Quantum Max Cut on a graph with 7 vertices and 8 edges

On 7 qubits, hᵢⱼ = (1 − SWAPᵢⱼ)/2 projects on a singlet. Bound the top eigenvalue λ of Σ hᵢⱼ over the 8 edges 1–2, 2–3, 2–4, 3–4, 3–6, 4–5, 4–6, 6–7.

Bounds are rounded outwards (lower ones down, upper ones up). Percentages come from the printed bounds, and the share of λ that the matching achieves is rounded down.

Any state's score bounds λ from below. A maximum cut, {1,3,4,7} | {2,5,6}, misses 3–4, and scores 7/2 as a product state. Singlets on the matching 2–3, 4–5, 6–7 leave 1/4 on the other edges, and score 3 + 5/4 = 4.25.

From above, a star of d edges has Σh ≤ (d+1)/2, so the positive parts of 2⟨h⟩ − 1 form a fractional matching. Its dual, yᵢ + yⱼ ≥ 1 with y = 1 on {2,4,6} (0 elsewhere), gives λ ≤ (8 + 3)/2 = 5.5.

Squares of Hermitian operators are nonnegative, and expand by h² = h and {hᵢⱼ, hᵢₖ} = (hᵢⱼ + hᵢₖ − hⱼₖ)/2. Images are under (1 7)(2 6).
  (2 − (h₁₂ + h₂₃ + h₂₄))² = 4 − 2(h₁₂ + h₂₃ + h₂₄) − 0.5(h₁₃ + h₁₄ + h₃₄), weight 1, 2 images
  (9 − 6h₁₂ − 5h₂₃ − 2h₂₄)² = 81 − 51h₁₂ − 45h₂₃ − 21h₂₄ − 15h₁₃ − 6h₁₄ − 5h₃₄, weight 1, 2 images
  (7 − 2(h₂₄ + h₄₆) − 3h₃₄ − 4h₄₅)² = 49 − 15(h₂₄ + h₄₆) − 21h₃₄ − 26h₄₅ − 3(h₂₃ + h₃₆) − 4(h₂₅ + h₅₆) − 2h₂₆ − 6h₃₅, weight 2
The weighted sum is ≥ 0, with constant 2×4 + 2×81 + 2×49 = 268. Dropping non-edges, each coefficient of −h should reach 53:
  1–2, 6–7: 2 + 51 = 53
  2–3, 3–6: 2 + 45 + 2×3 = 53
  2–4, 4–6: 2 + 21 + 2×15 = 53
  3–4: 2×0.5 + 2×5 + 2×21 = 53
  4–5: 2×26 = 52, short by 1
Since h ≤ 1, λ ≤ (268 + 1)/53 < 5.0755.

Diagonalization certifies 4.82234 ≤ λ ≤ 4.82235. Measured from the lower end, the stars are 14% off and these squares 5.2%. At level k of a hierarchy, a semidefinite program finds the best sum of squares of degree-k polynomials in Paulis or swaps:
  Pauli level 1 (13 moments): λ ≤ 6.5001, 35% off
  swap level 1 (70 moments): λ ≤ 4.8595, 0.77% off
  Pauli level 2 (70 moments): λ ≤ 4.8299, 0.16% off
  swap level 2 (127 moments, 0.9 s): λ ≤ 4.82235, <0.001% off

Uncertified ⟨h⟩ at swap level 1 (in brackets, the top eigenstate), for one edge of each symmetry class: 0.83 (0.83) on 1–2, 0.59 (0.58) on 2–3, 0.41 (0.40) on 2–4, 0.30 (0.27) on 3–4, 0.90 (0.92) on 4–5.

Total spin 7/2 scores 0. For each lower total spin S, the top eigenvalue, and its bound from swap level 1 with ⟨hS²⟩ = S(S+1)⟨h⟩ imposed:
  S = 5/2, irrep [6,1], dimension 7 − 1 = 6: x/2 ≈ 2.618, where x² − 6x + 4 = 0; bound 2.619
  S = 3/2, irrep [5,2], dimension 21 − 7 = 14: 4.144; bound 4.199
  S = 1/2, irrep [4,3], dimension 35 − 21 = 14: 4.822; bound 4.856
Only S = 1/2 has a bound reaching λ.

By the printed squares alone, the matching achieves 4.25/5.0755 ≥ 83.7% of λ.